A Delsarte–Yudin test of the axes through an eigenspace embedding of the block graph of a Steiner system S(2, 4, 25) as a ground state of exp(−2r²) on ℝP²⁴

N = 50 undirected axes in ℝ²⁵ act as classical particles. Two at an angle θ have the distance r = sin θ. The energy E sums exp(−2r²) over all 1225 pairs, and E₀ is its minimum. The candidate is the axes through the vertices of the block graph of a Steiner system S(2, 4, 25), which is distance-regular with intersection array {28, 12; 1, 16}, projected on the eigenspace −4 of its adjacency matrix and normalized.

Bounds are rounded outwards (lower ones down, upper ones up).

A vertex has 28, 21 others at graph distances 1, 2. The eigenvalue equation for the inner products t_i at distance i reads 28t₁ = −4, 1 + 15t₁ + 12t₂ = −4t₁, so they are −1/7, 1/7. Their squares sum to 2 over all vertices, which confirms the dimension 50/2 = 25. For axes these inner products are squared.

With t = cos²θ, a pair has f(t) = exp(2t − 2). The zonal polynomials of ℝP²⁴ are P₁ = (25t − 1)/24, P₂ = (261t² − 54t + 1)/208, P₃ = (9889t³ − 4495t² + 435t − 5)/5824, … Decimals are calculated from unrounded values, and then rounded.
t | partners n | f | P₁ | P₂ | P₃
1/49 | 49 | 0.14097345 | −1/49 | 1/31213 | 3841/10706059
So E/N = ½ Σ n f = 3.45385. The candidate's structure factors S_k = 1 + Σ n P_k are S₁ = 0, S₂ = 638/637, S₃ = 222332/218491, so it's a 1-design. Any configuration's S_k are sums of squares, and for h = Σ c_k P_k,
2E/N = 50c₀ − h(1) + Σ n (f − h) + Σ_(k≥1) c_k S_k.
A bound needs h ≤ f and c₁, c₂, … ≥ 0.

Equality needs h to touch f at the candidate's value of t, tangentially. That takes degree 1, which the design's strength covers. At t = 1/49, f = 0.14097345 and f′ = 0.28194691, so the tangent is h = 0.14649731 + 0.27066903 P₁. The slack f − h = (t − 1/49)² f⁽²⁾(ξ)/2 is nonnegative, like every derivative of f.

Hence E₀/N ≥ (50c₀ − h(1))/2 ≈ (50 × 0.14649731 − 0.41716634)/2. Both slack sums vanish exactly on the candidate, so it is a ground state, and 3.453849 ≤ E₀/N ≤ 3.453850. Newton's products have no negative coefficient on P₁, P₂, …, so the proof works for every f with nonnegative derivatives: the candidate is universally optimal in Cohn and Kumar's sense.